Rotational levels of ⁶⁹Ga³⁵Cl⁺ up to J = 80

For the ²Σ⁺ state of ⁶⁹Ga³⁵Cl⁺, with electron spin ignored, let ρ = r/(2.123 Å) > 0 be the scaled bond length and z = 1 − 1/ρ. At rotational quantum number J, in cm⁻¹,

H_J = 0.1612(−d²/dρ² + J(J + 1)/ρ²) + V, V = 230300z² − 543000z³ − 573000z⁴ − 680000z⁵ + 16000000z⁶.

The constant B = 0.1612 belongs to the reduced mass 23.199 u. V was fitted to B3LYP/def2-TZVPP energies from 1.92 to 2.51 Å (rms error 2 cm⁻¹ about its unrounded minimum) and made to keep a single well outside that range; the rounded numbers define H_J.

Bound the lowest eigenvalue E(J) for J ≤ 80, and the rotational constant B₀ = 0.1612⟨1/ρ²⟩ of the J = 0 state. All claims are about this model, not about experiment.

Bounds, including the coefficients of linear ones, the range of B₀'s percentage change and any figure marked "at least", are rounded outwards (lower ones down, upper ones up). Gaps and percentages come from the printed numbers.

By Sturm's theorem V ≥ 111100(z − 0.00065)² − 0.1 for all z < 1. The right side is Kratzer's potential, 111100/ρ² − 222055.6/ρ + 110955.5. Its 1/ρ² term joins the centrifugal one, leaving a Coulomb problem at any J. With g = 111100/0.1612 = 689205.955 and n = ½ + √(g + (J + ½)²),

E(J) ≥ 111100·0.99935²·(1 − g/n²) − 0.1.

At J = 0, n = 830.684441 and E ≥ 133.4; at J = 80, n = 834.578057 and E ≥ 1165.1. The curve 111000(z − 0.0007)² − 1, also under V and with its own g = 688585.608, gives a lower bound β on the next level when n is raised by 1.

Trial functions ρ^p exp(−bρ) have rational moments. For J = 0 take p = 1186.8 and b = 1184, so that (2373.6 − k)⟨zᵏ⁺¹⟩ = (5.6 − 2k)⟨zᵏ⟩ + k⟨zᵏ⁻¹⟩ and ⟨z⟩ = 0.00236, ⟨z²⟩ = 0.00042506, ⟨z³⟩ = 2.276×10⁻⁶, ⟨z⁴⟩ = 5.38×10⁻⁷, ⟨z⁵⟩ = 3.30×10⁻⁹ and ⟨z⁶⟩ = 1.13×10⁻⁹. The kinetic energy is 0.1612·1184²/2372.6 = 95.245 and ⟨V⟩ = 97.891 − 1.236 − 0.308 − 0.002 + 0.018. The sum ε, rounded up below, is an upper bound, and with the variance σ² Temple's lower bound is ε − σ²/(β − ε).

J | Kratzer's bound | p | b | ε | σ² | β | Temple's bound
0 | 133.4 | 1186.8 | 1184 | 191.61 | 134 | 398.6 | 190.96
20 | 200.9 | 1186.1 | 1183 | 259.01 | 134 | 465.8 | 258.35
40 | 396.3 | 1184.2 | 1180 | 454.54 | 134 | 660.6 | 453.88
60 | 718.5 | 1175.85 | 1170 | 777.55 | 138 | 981.5 | 776.86
80 | 1165.1 | 1168.2 | 1160 | 1226.89 | 141 | 1426.5 | 1226.17

At J = 80 the gap between the bounds, relative to the rotational energy 1035, is 6.0% with Kratzer's curve (200 ms) and 0.070% with Temple's (80 ms, given β). Mixing in the powers ρ^(p−2) to ρ^(p+2) gives [1226.7525, 1226.7541], or 0.00015% (3 ms, given β, p and b), and with ρ^(p−4) to ρ^(p+4) the gap is 3.9×10⁻⁷% (5 ms). Those nine functions give 191.490458 ≤ E(0) ≤ 191.490462, 258.884857 ≤ E(20) ≤ 258.884861, 454.419628 ≤ E(40) ≤ 454.419633, 777.418932 ≤ E(60) ≤ 777.418937 and 1226.753855 ≤ E(80) ≤ 1226.753859.

H_J is linear in λ = J(J + 1), so E is a minimum of linear functions and concave in λ. It lies above the chord from λ = 0 to 6480, and below the line given by the J = 0 trial function, whose ⟨1/ρ²⟩ is 2368²/(2373.6·2372.6). For all 81 values of J at once,

191.49 + 0.159762λ ≤ E(J) ≤ 191.61 + 0.160508λ.

At J = 40 (λ = 1640) this reads 453.49968 ≤ E ≤ 454.84312. The chord loses 0.92 there, against 58 for Kratzer's curve.

B₀ is the slope at λ = 0, so it lies between the slopes of the chords on either side. The operator is just as well defined for the unphysical λ = ±¼. Thirteen functions give E ≥ 191.4503331645 at λ = −¼, E ≤ 191.4904609332 at 0 and E ≥ 191.5305886825 at ¼, so 0.160510997 ≤ B₀ ≤ 0.160511075. Zero-point motion thus changes the rotational constant of ⁶⁹Ga³⁵Cl⁺ by −0.4275% to −0.4273%. Dunham's first-order estimate, with ω = 2√(0.1612·230300) and a₁ = −543000/230300 − 2, is B + 3B²(1 + a₁)/ω = 0.16052072, too high by at least 9.6×10⁻⁶.

Concavity also makes the rigid rotor E(0) + B₀λ an upper bound. Its certified excess, beside the usual centrifugal estimate (0.1612²/230300)λ², is:

J | excess | estimate
20 | [0.020215, 0.020257] | 0.019904
40 | [0.30886, 0.30900] | 0.30348
60 | [1.54177, 1.54207] | 1.5115
80 | [4.84785, 4.84838] | 4.738

At J = 80 the estimate is too low by at least 0.10.

Gaps and ratios use the printed bounds unless stated. Intermediate decimals and uncertified values are each rounded from full precision.